Barta bounds for the 2pσ level of ClC²²⁺ at R = 0.3

An electron in ℝ³ has H = −½Δ − 17/r_A − 6/r_B in atomic units, with A and B fixed 0.3 apart. With ξ = (r_A+r_B)/0.3 and η = (r_B−r_A)/0.3, 2pσ is f(ξ)g(η), where f has no node and g has one node. We enclose its energy E without any integral.

Bounds are rounded outwards (lower ones down, upper ones up). Gaps come from the printed bounds.

For E = −(200/9)p², 2r_Ar_B(H−E) acts on fg as the sum of
X = −(ξ²−1)∂² − 2ξ∂ + p²(ξ²−1) − 6.9ξ and Y = −(1−η²)∂² + 2η∂ + p²(1−η²) − 3.3η.
X's lowest eigenvalue α and Y's second β grow with p and cancel at 2pσ, so α + β ≥ 0 at some p proves E ≥ −(200/9)p². Barta's inequality, applied between the nodes, keeps them within the ranges of Xf/f and Yg/g for trial functions with the right numbers of nodes. These ratios have poles unless Xf and Yg vanish at the nodes.

From below, take p = 1.79, t = (ξ−1)/(ξ+1) in [0,1), and f = (ξ+1)^(0.93) e^(−1.79ξ)h(t). Then Xf/f has the term (3.58×1.93 − 6.9)ξ ≥ 0.0094, and the rest is −4.2594 − 0.8649t − [t(1−t)²h″ + (1 − 7.3t − 0.86t²)h′]/h. Put h = exp(∫v dt) with v = 0.11. That makes the rest
−4.3694 − 0.074t + 0.1188t² − 0.0121t³,
whose turning and end values are −4.3694 at t = 0, −4.3813 at 0.33 and −4.3367 at 1. Adding the ξ term's 0.0094, α ≥ −4.372.
Put g = (η−0.63)exp(∫v dη) with v = ℓ + (η−0.63)(0.48 − 0.14η), where ℓ ≈ 1.0446 has the least degree that makes Yg vanish at 0.63. Then Yg/g = 3.2041 − 3.3η − 3.2041η² − (1−η²)(1.1191 + 0.5634η + 0.1150η² − 0.1591η³ + 0.0196η⁴) + 2η(0.7422 + 0.5682η − 0.14η²) − (−2.3562 − 2.3692η − 0.96η² + 0.28η³), the last bracket coming from differentiating the factor (η−0.63). That is
4.4412 − 0.0098η − 0.1037η² + 0.1625η³ + 0.0954η⁴ − 0.1591η⁵ + 0.0196η⁶,
whose turning and end values are 4.4590 at η = −1, 4.3930 at −0.73, 4.4415 at −0.04, 4.4318 at 0.45, 4.4467 at 0.96 and 4.4462 at 1. So β ≥ 4.392, α + β ≥ 0.02, and E ≥ −(200/9)(1.79)² ≥ −71.21. Here and below, coefficients are shown rounded, but each step and value uses the exact ones.

From above, take p = 1.772, and f = (ξ+1)^(0.946) e^(−1.772ξ)h(t). Then Xf/f has the term (3.544×1.946 − 6.9)ξ ≤ −0.003376, and the rest is −4.2986 − 0.8949t − [t(1−t)²h″ + (1 − 7.196t − 0.892t²)h′]/h. Put h = exp(∫v dt) with v = 0.111. That makes the rest
−4.4096 − 0.1085t + 0.1237t² − 0.0123t³,
whose turning and end values are −4.4096 at t = 0, −4.4346 at 0.47 and −4.4068 at 1. Adding the ξ term's −0.003376, α ≤ −4.410.
Put g = (η−0.627)exp(∫v dη) with v = ℓ + (η−0.627)(0.477 − 0.121η), where ℓ ≈ 1.0332 has the least degree that makes Yg vanish at 0.627. Then Yg/g = 3.1400 − 3.3η − 3.1400η² − (1−η²)(1.0918 + 0.5697η + 0.1280η² − 0.1338η³ + 0.0146η⁴) + 2η(0.7341 + 0.5529η − 0.121η²) − (−2.3416 − 2.3083η − 0.954η² + 0.242η³)
= 4.3898 − 0.0932η − 0.1165η² + 0.2195η³ + 0.1134η⁴ − 0.1338η⁵ + 0.0146η⁶,
whose turning and end values are 4.4088 at η = −1, 4.3714 at −0.78, 4.4030 at −0.26, 4.3439 at 0.56 and 4.3938 at 1. So β ≤ 4.409, α + β ≤ −0.001, and E ≤ −(200/9)(1.772)² ≤ −69.77.

At p = 1.79, α's floor −4.372 becomes −5.12 without the coefficient 0.11. At p = 1.79, β's floor 4.392 becomes 3.49 with the node 0.63 at 0.58, 4.04 with the node 0.63 at 0.68, 2.89 without the coefficient 0.48 and 4.00 without the coefficient −0.14. Without (ξ+1)^(0.93), Xf/f would fall like −3.32ξ and give no bound.

Tuning p, the nodes and the polynomials in the two exponents, of the listed degrees in t and η, gives these bounds on E. It starts from a fit to the finite-difference results below. The slack is how far the floors lie under α and β at the true p.
degrees | lower | upper | gap/(−E) | slack under α, β | time
0, 1 | −122 | −57 | 92% | 0.8, 1 | 30 ms
0, 2 | −82.0 | −66.9 | 21% | 0.8, 0.2 | 50 ms
1, 3 | −70.63 | −69.91 | 1.0% | 0.001, 0.02 | 60 ms
1, 4 | −70.49 | −70.05 | 0.63% | 0.001, 0.007 | 60 ms
2, 5 | −70.364 | −70.348 | 0.023% | 0.0001, 0.0004 | 60 ms
3, 7 | −70.3582 | −70.3563 | 0.0027% | <10⁻⁶, 8×10⁻⁵ | 70 ms
4, 9 | −70.35710 | −70.35698 | 0.00017% | <10⁻⁶, 4×10⁻⁶ | 0.1 s

Finite differences, uncertified, give E ≈ −70.3570 and α = −β ≈ −4.400, with g vanishing at η ≈ 0.628.